Local energies of the spin-(½, 1) Heisenberg sawtooth chain with a field along z

Each cell n ∈ ℤ has spins aₙ and bₙ of lengths ½ and 1 (ħ = 1), and

H = Σₙ [aₙ·bₙ + bₙ·aₙ₊₁ + 1.5 aₙ·aₙ₊₁ − aᶻₙ − bᶻₙ].

Bound the ground-state energy per cell, e, by Barta's inequality with Jastrow functions.

Bounds are rounded outwards (lower ones down, upper ones up). Gaps come from the printed bounds.

No pattern of turns by π about z, repeating every one or two cells, makes all off-diagonal elements negative. So replace each by minus its size, which gives an energy e′ ≤ e. The gaps below include e − e′. The ground state is then nonnegative, so for any ψ > 0, e′ is an average of the local energy Hψ/ψ per cell over configurations, and at least its minimum. For spins of length s and z component m, put ψ = φ Π √binomial(2s, s + m). A step from m to m ± 1 then contributes s ∓ m in place of a square root. A pattern lists the sites in the order a₁, b₁, a₂, … and repeats. In patterns, +, 0 and − are m = 1, 0 and −1.

For φ = 1 the local energy is −0.125 on ↑+, −1.125 on ↑0, −2.125 on ↑−, −3.125 on ↓+ and −2.625 on ↑+↓0, and a search of all patterns finds nothing lower than −3.125.

For φ = Πₙ u^(bᶻₙ) v^((bᶻₙ)²), lowering aᶻₙ and raising bᶻₙ multiplies φ by u v^(2bᶻₙ + 1); lowering bᶻₙ and raising aᶻₙ₊₁, by u⁻¹ v^(−2bᶻₙ + 1); lowering aᶻₙ and raising aᶻₙ₊₁, by 1 (with the values before the move).

pattern | local energy | at u = 3/2, v = 4/3
↑+ | −0.125 | −0.1250
↑0 | −0.125 − uv | −2.1250
↑− | −0.125 − 2uv⁻¹ | −2.3750
↓+ | −1.125 − 2u⁻¹v⁻¹ | −2.1250
↑+↓+ | −2.125 − u⁻¹v⁻¹ | −2.6250
↑+↓0 | −1.625 − 0.5u⁻¹v⁻¹ − 0.25(u⁻¹v + uv) | −2.5972
↑0↓0 | −1.125 − 0.5(u⁻¹v + uv) | −2.5694

Each piece of the local energy depends on at most three consecutive spins, so a configuration is a path through overlapping words, and the lowest is a cycle. The table shows a few, including the lowest from a search of them all, the pattern ↑+↓+, so e ≥ −2.625.

For φ = Πₙ u^(bᶻₙ) v^(2 (aᶻₙbᶻₙ + bᶻₙaᶻₙ₊₁)) w^(2 aᶻₙaᶻₙ₊₁) t^((bᶻₙ)²), lowering aᶻₙ and raising bᶻₙ multiplies φ by u v^(−2bᶻₙ₋₁ − 2bᶻₙ + 2aᶻₙ₊₁ − 1) w^(−2aᶻₙ₋₁ − 2aᶻₙ₊₁) t^(2bᶻₙ + 1); lowering bᶻₙ and raising aᶻₙ₊₁, by u⁻¹ v^(−2aᶻₙ + 2bᶻₙ + 2bᶻₙ₊₁ − 1) w^(2aᶻₙ + 2aᶻₙ₊₂) t^(−2bᶻₙ + 1); lowering aᶻₙ and raising aᶻₙ₊₁, by v^(−2bᶻₙ₋₁ + 2bᶻₙ₊₁) w^(−2aᶻₙ₋₁ + 2aᶻₙ₊₂).

pattern | local energy | at u = 11/8, v = 5/6, w = 9/11, t = 15/14
↑+ | −0.125 | −0.1250
↑0 | −0.125 − uw⁻²t | −2.32573
↑− | −0.125 − 2uv⁴w⁻²t⁻¹ | −1.9740
↓+ | −1.125 − 2u⁻¹v⁴w⁻²t⁻¹ | −2.1030
↑+↑0↓0 | −7/24 − (1/3)(u⁻¹v⁻²w²t + uv⁻⁴t) − 0.5v⁻² | −2.2803
↑+↓+↓+ | −43/24 − (2/3)(u⁻¹v²t⁻¹ + u⁻¹v⁴t⁻¹) | −2.3242
↑+↓+↓+↑0 | −1 − 0.5(u⁻¹v²t⁻¹ + u⁻¹v⁴t⁻¹) − 0.375v²w⁻² − 0.25uv⁻²t | −2.3187
↑+↓+↓+↑− | −1 − 0.5(u⁻¹v²t⁻¹ + u⁻¹v⁴t⁻¹ + ut⁻¹) − 0.375v⁴w⁻² | −2.3112

With words of seven spins, the search finds no cycle below the pattern ↑0, so e ≥ −2.3258.

A matrix-product state of bond dimension 32 gives e ≤ −1.818. Each row below optimizes one factor for every product of z components of its type, but for the conserved total, whose factor affects only ⟨H⟩. Distances count places in the order above. The factors printed above were simplified, so a row of the same type can do better. A gap is the distance to −1.818 as a fraction of |e| ≈ 1.818.

products | factors | e ≥ | gap | some lowest patterns | time
one site | 2 | −2.595 | 43% | ↑−, ↑+↓+, ↑0↓0 | 0.02 s
pairs, distance ≤ 1 | 4 | −2.595 | 43% | ↑−, ↑+↓+, ↑+↓0 | 0.01 s
pairs, distance ≤ 2 | 6 | −2.313 | 27% | ↑+↑0↓0, ↑+↓+↓+, ↑+↓+↓+↑0 | 0.05 s
pairs, distance ≤ 3 | 8 | −2.312 | 27% | ↑0, ↑+↑0↓0, ↑+↓+↓+ | 0.1 s
pairs, distance ≤ 4 | 10 | −2.266 | 25% | ↑+↓+↓+, ↑+↑0↓+↓0, ↑+↓+↑0↓0 | 0.7 s
degree ≤ 4, distance ≤ 1 | 6 | −2.571 | 41% | ↑0, ↑+↓+, ↑0↓0 | 0.02 s
degree ≤ 4, distance ≤ 2 | 16 | −2.291 | 26% | ↑+↑0↓0, ↑+↓+↑−, ↑+↓+↓+ | 0.1 s

So local energies and that state give −2.266 ≤ e ≤ −1.818. The lower bound comes from the optimized factors of the row “pairs, distance ≤ 4”, by a separate certificate that is not printed. For comparison, locally translation-invariant density matrices on seven spins give e ≥ −1.846 (0.5 s), a gap of 0.028, which is 16 times narrower than the 0.448 of local energies. Altogether, with those density matrices, −1.846 ≤ e ≤ −1.818.